Choosing moments to bound the energy of the cation of tetrathiafulvalene in the Hubbard model

The neutral parent is C₆H₄S₄, with the SMILES C1=CSC(=C2SC=CS2)S1. Its 10 heavy atoms, numbered in that order, have one π orbital each, and the 11 bonds are 1–2–…–9, 1–10, 4–10 and 5–9. The Hamiltonian is H = −t Σ hᵢⱼ + Σ εᵢnᵢ + U Σ nᵢ↑nᵢ↓, where hᵢⱼ = Σσ (c†ᵢσ cⱼσ + h.c.) hops along a bond. Here t = 1 and U = 3, so energies are in units of t. The site energy εᵢ is −2.5 on sulfurs 3, 6, 9 and 10, and 0 elsewhere.

E₀ is the lowest energy of this finite lattice model with 13 π electrons. Which of nine families of constraints raise a lower bound on it most?

Bounds are rounded outwards (lower ones down, upper ones up), and in the table of candidates, shares between 1.5% and 2% are rounded down. Unless stated otherwise, gaps and percentages come from the printed numbers.

The Hückel levels are −3.6375, −3.3775, −2.7656 (twice), −1, −0.6698, 0.1375, 1.2656 (twice) and 1.5472, so 13 free electrons leave an open shell, with one in the orbital at 0.1375, at a total of −28.29. With the interaction, the best determinant found gives E₀ ≤ −14.7983, and a Lanczos vector of spin 1/2 over 25,200 determinants gives E₀ ≤ −15.6949. Their difference, 0.8966, serves as the correlation energy.

A ground state chosen with total Sᶻ = ½ makes the matrix ⟨A†B⟩ positive semidefinite for A, B in any list of operators, and has ⟨A†(Σnᵢ − 13)⟩ = ⟨A†(Sᶻ − ½)⟩ = 0, so the least ⟨H⟩ under these conditions is a lower bound. The first list has 1, cᵢσ, nᵢ, nᵢ↑nᵢ↓, cᵢ↑cᵢ↓, the spins Sᵢ and their adjoints. Averaging over the eight permutations of the atoms that preserve H leaves 150 unknown moments, and the bound is −19.2426. No state has the optimal moments found. They make atom 1 empty, single and double with probabilities p₀ = 0.000, p₁ = 1.000 and p₂ = 0.000, for which Cauchy–Schwarz limits √(⟨h₁₂⟩² + ⟨h₁,₁₀⟩²) to √(8p₁)(√p₀ + √p₂) = 0.00, yet they have √(1.685² + 0.758²) = 1.85.

At atom 4 the equations of motion are
  [c₄↑, H] = −c₃↑ − c₅↑ − c₁₀↑ + 3n₄↓c₄↑,
  [n₄↓c₄↑, H] = 3n₄↓c₄↑ − (n₄↓c₃↑ − S⁻₄c₃↓ + c†₃↓c₄↑c₄↓) − (n₄↓c₅↑ − S⁻₄c₅↓ + c†₅↓c₄↑c₄↓) − (n₄↓c₁₀↑ − S⁻₄c₁₀↓ + c†₁₀↓c₄↑c₄↓).
They suggest some of these nine candidates, each taken together with adjoints, spin-rotated images and i ↔ j:
- Hubbard operators: nᵢ↓cᵢ↑ on the 10 atoms
- bond hops: c†ᵢσ cⱼσ′ on the 11 bonds
- bond pairs: cᵢσ cⱼσ′ on the 11 bonds
- spin-dressed electrons: Sᶻᵢcⱼ↑ + S⁻ᵢcⱼ↓ on the 11 bonds
- pair-dressed holes: c†ⱼ↓cᵢ↑cᵢ↓ on the 11 bonds
- spin-dressed Hubbard operators: Sᶻᵢ(nⱼ↓ − ½)cⱼ↑ + S⁻ᵢ(nⱼ↑ − ½)cⱼ↓ on the 11 bonds
- distant pairs: cᵢσ cₖσ′ on the 14 pairs i, k two bonds apart
- three-site operators: the spin-½ parts of c†cc, one factor per atom, on the 14 connected triples
- stationarity conditions: ⟨[H, A†B]⟩ = 0, true of any eigenstate, for A and B of the form cᵢ↑ or nᵢ↓cᵢ↑

Each round tries every candidate left. The table gives the share of the remaining gap that it closes, and the best is kept. A row ends when its family is kept, and too large means over 3500 moments. We stop after six rounds. Figures for sets whose bounds aren't printed use unrounded values.

candidate | round 1 | round 2 | round 3 | round 4 | round 5 | round 6
Hubbard operators | 84%
bond hops | 82% | 30% | 7% | 16% | 14%
bond pairs | 46% | 0% | 0% | 6% | 5% | 1.7%
spin-dressed electrons | 0.2% | 76%
pair-dressed holes | 53% | 15% | 20% | 27% | too large | too large
spin-dressed Hubbard operators | 0.2% | 44% | 40% | 30%
distant pairs | 8% | 0% | 0.2% | 2% | 1% | 1.6%
three-site operators | 0% | 32% | 53%
stationarity conditions | 0% | 9% | 3% | 9% | 8% | 7%

round | added | moments | largest block | seconds for the kept set | E₀ ≥ | gap/correlation energy
1 | Hubbard operators | 212 | 9 | 0.06 | −16.2472 | 62%
2 | spin-dressed electrons | 446 | 12 | 0.2 | −15.8271 | 15%
3 | three-site operators | 2422 | 33 | 9.8 | −15.7569 | 6.9%
4 | spin-dressed Hubbard operators | 3248 | 39 | 17 | −15.7384 | 4.9%
5 | bond hops | 3372 | 39 | 27 | −15.7322 | 4.2%
6 | stationarity conditions | 3394 | 39 | 26 | −15.7297 | 3.9%

The spin-dressed electrons work together with the Hubbard operators: they raise the bound by 0.006 in round 1, but by 0.4201 in round 2. Once the Hubbard operators are in, the gain from bond hops falls from 2.894 to 0.166. Leaving one family out of the final set multiplies its gap by 6.0 (Hubbard operators), 3.7 (spin-dressed electrons), 2.2 (three-site operators), 1.38 (spin-dressed Hubbard operators), 1.15 (bond hops) and 1.07 (stationarity conditions).

Here are some uncertified moments of the optima found, beside the symmetry-averaged trial state's. Spin correlations are left out where the energy needn't fix them yet.

moment | round 1 | round 2 | round 6 | trial state
⟨n₁⟩ | 1.057 | 1.049 | 1.048 | 1.048
⟨n₃⟩ | 1.679 | 1.689 | 1.695 | 1.696
⟨n₄⟩ | 1.026 | 1.024 | 1.015 | 1.012
⟨n₁↑n₁↓⟩ | 0.140 | 0.164 | 0.165 | 0.167
⟨n₃↑n₃↓⟩ | 0.684 | 0.697 | 0.704 | 0.706
⟨n₄↑n₄↓⟩ | 0.139 | 0.172 | 0.174 | 0.176
⟨h₁₂⟩ | 1.282 | 1.433 | 1.450 | 1.464
⟨h₁,₁₀⟩ | 0.834 | 0.777 | 0.758 | 0.751
⟨h₃₄⟩ | 0.821 | 0.819 | 0.824 | 0.827
⟨h₄₅⟩ | 0.992 | 1.044 | 1.039 | 1.040
⟨S₁·S₂⟩ | – | −0.413 | −0.425 | −0.429
⟨S₁·S₁₀⟩ | – | −0.073 | −0.068 | −0.067
⟨S₃·S₄⟩ | – | −0.080 | −0.077 | −0.079
⟨S₄·S₅⟩ | – | −0.169 | −0.164 | −0.158

The mean occupations per one-electron orbital, each rounded on its own, are:

level | round 1 | round 2 | round 6 | trial state
−3.6375 | 1.987 | 1.964 | 1.961 | 1.957
−3.3775 | 1.973 | 1.962 | 1.966 | 1.966
−2.7656 | 1.987 | 1.983 | 1.985 | 1.987
−1.0000 | 1.849 | 1.880 | 1.876 | 1.876
−0.6698 | 1.713 | 1.831 | 1.842 | 1.856
0.1375 | 0.916 | 1.007 | 1.003 | 1.003
1.2656 | 0.230 | 0.148 | 0.147 | 0.141
1.5472 | 0.127 | 0.092 | 0.088 | 0.087

With the multipliers checked in interval arithmetic, the families kept give −15.7297 ≤ E₀ ≤ −15.6949.